An expectation value from energy bounds for a quadratic-plus-quartic potential in five dimensions

(a) A particle in five dimensions has H = −∇² + V with V = 9r⁴ + 4r² (ħ²/2m = 1). E₀ is its lowest energy. Enclose ⟨r²⟩₀, the average in the eigenstate of energy E₀.
(b) E₀ is its lowest energy with angular momentum ℓ = 3. The rest is as in (a).

Bounds are rounded outwards (lower ones down, upper ones up). Gaps and percentages come from the rounded numbers as printed.

(a) The ground state has no node, so work among radial states. Here ∇²ψ = ψ″ + 4ψ′/r, with weight r⁴.

If H + λO ≥ e, then E₀ + λ⟨O⟩₀ ≥ e. With an upper bound on E₀, each sign of λ bounds ⟨O⟩₀ from one side. Here O = r². Take ψ = (1 + 5r²/3)φ with φ = e^(−35r²/12), so that ψ′/φ = −175r³/18 − 5r/2. Averaging over the normalized φ², ⟨rⁿ⁺²⟩/⟨rⁿ⟩ = 3(n + 5)/35, so ⟨r²⟩ = 3/7, ⟨r⁴⟩ = 9/35, ⟨r⁶⟩ = 243/1225 and ⟨r⁸⟩ = 8019/42875. Then
  norm = ⟨25r⁴/9 + 10r²/3 + 1⟩ = 5/7 + 10/7 + 1 = 22/7
  kinetic = ⟨30625r⁶/324 + 875r⁴/18 + 25r²/4⟩ = 75/4 + 25/2 + 75/28 = 475/14
  potential = ⟨25r⁸ + 370r⁶/9 + 67r⁴/3 + 4r²⟩ = 8019/1715 + 1998/245 + 201/35 + 12/7 = 34794/1715
and E₀ ≤ (475/14 + 34794/1715)/(22/7) < 17.251. That decimal is used below.

For real W(r), integrating ‖ψ′ + Wψ‖² by parts gives H = A†A + U, with A = d/dr + W and U = V + div W − W², where div W = W′ + 4W/r (it is enough to treat ψ that vanish near r = 0). As A†A ≥ 0, H ≥ inf U, and a number lies under U if the difference can be written with no negative term.

With λ = 3, V becomes 9r⁴ + 7r². For W = 39r²/20 + 99r/40 + 5/16,
  div W = 117r/10 + 99/8 + 5/(4r) and W² = 1521r⁴/400 + 3861r³/400 + 11751r²/1600 + 99r/64 + 25/256
  U = 2079r⁴/400 − 3861r³/400 − 551r²/1600 + 3249r/320 + 3143/256 + 5/(4r)
  r(U − 30191/1600) = 2079r⁵/400 − 3861r⁴/400 − 551r³/1600 + 3249r²/320 − 42189r/6400 + 5/4 = (r − 1)²[(2079/400)r(r − 1/2)² + (297/50)(r − 4285/9504)² + 9833/608256] + (75/1024)(r − 3/5)² ≥ 0
so H + 3O ≥ 30191/1600 > 18.869. Hence ⟨O⟩₀ ≥ (30191/1600 − 17.251)/3 = 12947/24000 > 0.539.

With λ = −3, V becomes 9r⁴ + r². For W = 35r²/12 + 5/4,
  div W = 35r/2 + 5/r and W² = 1225r⁴/144 + 175r²/24 + 25/16
  U = 71r⁴/144 − 151r²/24 + 35r/2 − 25/16 + 5/r
  r(U − 89/6) = 71r⁵/144 − 151r³/24 + 35r²/2 − 787r/48 + 5 = (r − 3/4)²[(r − 2)²(71r/144 + 20/9) + 47r²/96 + 373r/256] + 13r²/2304 + 35r/4096 ≥ 0
so H − 3O ≥ 89/6 > 14.833. Hence ⟨O⟩₀ ≤ (89/6 − 17.251)/(−3) = 7253/9000 < 0.806.

So 0.539 ≤ ⟨r²⟩₀ ≤ 0.806, a gap of 77% of the observable's standard deviation (0.345). Numerically (uncertified) ⟨r²⟩₀ ≈ 0.5878. On the same scale the lower bound misses it by 14%, and the upper by 63%.

(b) Writing ψ = r³Yf(r), with Y a spherical harmonic, makes f a radial function in 11 dimensions, with ∇²f = f″ + 10f′/r and weight r¹⁰.

Take f = (1 + 3r²)φ with φ = e^(−13r²/4), so that f′/φ = −39r³/2 − r/2. Averaging over the normalized φ², ⟨rⁿ⁺²⟩/⟨rⁿ⟩ = (n + 11)/13, so ⟨r²⟩ = 11/13, ⟨r⁴⟩ = 11/13, ⟨r⁶⟩ = 165/169 and ⟨r⁸⟩ = 2805/2197. Then
  norm = ⟨9r⁴ + 6r² + 1⟩ = 99/13 + 66/13 + 1 = 178/13
  kinetic = ⟨1521r⁶/4 + 39r⁴/2 + r²/4⟩ = 1485/4 + 33/2 + 11/52 = 10087/26
  potential = ⟨81r⁸ + 90r⁶ + 33r⁴ + 4r²⟩ = 227205/2197 + 14850/169 + 363/13 + 44/13 = 489038/2197
and E₀ ≤ (10087/26 + 489038/2197)/(178/13) < 44.60. That decimal is used below.

For real W(r), integrating ‖f′ + Wf‖² by parts gives H = A†A + U, with A = d/dr + W and U = V + div W − W², where div W = W′ + 10W/r (it is enough to treat f that vanish near r = 0).

With λ = 7, V becomes 9r⁴ + 11r². For W = 7r²/10 + 47r/10,
  div W = 42r/5 + 517/10 and W² = 49r⁴/100 + 329r³/50 + 2209r²/100
  U = 851r⁴/100 − 329r³/50 − 1109r²/100 + 42r/5 + 517/10
  U − 407/8 = (r − 1)²(851r²/100 + 261r/25 + 6/25) + (26/25)(r − 3/4)² ≥ 0
so H + 7O ≥ 407/8 = 50.875. Hence ⟨O⟩₀ ≥ (407/8 − 44.6)/7 = 251/280 > 0.896.

With λ = −7, V becomes 9r⁴ − 3r². For W = 62r²/25 + 57r/50 + 7/10,
  div W = 744r/25 + 627/50 + 7/r and W² = 3844r⁴/625 + 3534r³/625 + 11929r²/2500 + 399r/250 + 49/100
  U = 1781r⁴/625 − 3534r³/625 − 19429r²/2500 + 7041r/250 + 241/20 + 7/r
  r(U − 1831/50) = 1781r⁵/625 − 3534r⁴/625 − 19429r³/2500 + 7041r²/250 − 2457r/100 + 7 = (r − 5/6)²[(r − 5/4)²(1781r/625 + 10723/1875) + (1/2)(r − 17/12)² + 77r/30000 + 79/738000] + (3125/35424)(r − 263/250)² ≥ 0
so H − 7O ≥ 1831/50 = 36.62. Hence ⟨O⟩₀ ≤ (1831/50 − 44.6)/(−7) = 57/50 = 1.14.

So 0.896 ≤ ⟨r²⟩₀ ≤ 1.140, a gap of 58% of the observable's standard deviation (0.421). Numerically (uncertified) ⟨r²⟩₀ ≈ 1.0746. On the same scale the lower bound misses it by 42%, and the upper by 16%.